Slicing a valley into transverse oscillators

A particle in two dimensions has H = −∇² + V with V = 4x⁴ − 2x³ + (2x⁴ + 1/2)²y² (ħ²/2m = 1). E₀ is its lowest energy. Bound E₀ from below by solving for y at fixed x, and from above by a trial state.

Bounds are rounded outwards (lower ones down, upper ones up). Gaps and percentages come from the rounded numbers as printed.

At fixed x the y oscillator has energy at least 2x⁴ + 1/2. So E₀ is at least the lowest level of a particle on the line, for which now V = 6x⁴ − 2x³ + 1/2. For real W(x), integrating ‖ψ′ + Wψ‖² by parts gives H = A†A + U, with A = d/dx + W and U = V + W′ − W². As A†A ≥ 0, E₀ ≥ inf U, and a number lies under U if the difference can be written with no negative term.

With W = ax, U = 6x⁴ − 2x³ − a²x² + a + 1/2, and inf U is largest near a = 1.50. For W = 3x/2,
  W′ = 3/2 and W² = 9x²/4
  U = 6x⁴ − 2x³ − 9x²/4 + 2
  U − 3/2 = 6x⁴ − 2x³ − 9x²/4 + 1/2 = 6(x² − x/6 − 1/4)² + (7/12)(x − 3/7)² + 1/56 ≥ 0
so E₀ ≥ 3/2 = 1.5.

Upper bound, in the plane. Under ψ², let x and y be independent Gaussians with variances α and β, and means x₀ and 0. The Gaussian has ⟨H⟩ = 1/(4α) + 1/(4β) + 4x₀⁴ − 2x₀³ + 24x₀²α − 6x₀α + 12α² + β(4x₀⁸ + 112x₀⁶α + 840x₀⁴α² + 1680x₀²α³ + 2x₀⁴ + 420α⁴ + 12x₀²α + 6α² + 1/4), and α = 1/6, β = 2/3 and x₀ = 0 give E₀ ≤ 3/2 + 3/8 + 1/3 + 40/81 = 1751/648 < 2.71.

So 1.50 ≤ E₀ ≤ 2.71, a gap of 48% of the zero-point energy (2.50). Numerically (uncertified) E₀ ≈ 2.477. On the same scale the lower bound misses it by 39%, and the upper by 9.3%. The problem on the line has its level near 2.376, so slicing causes 10% of the best lower bound's miss.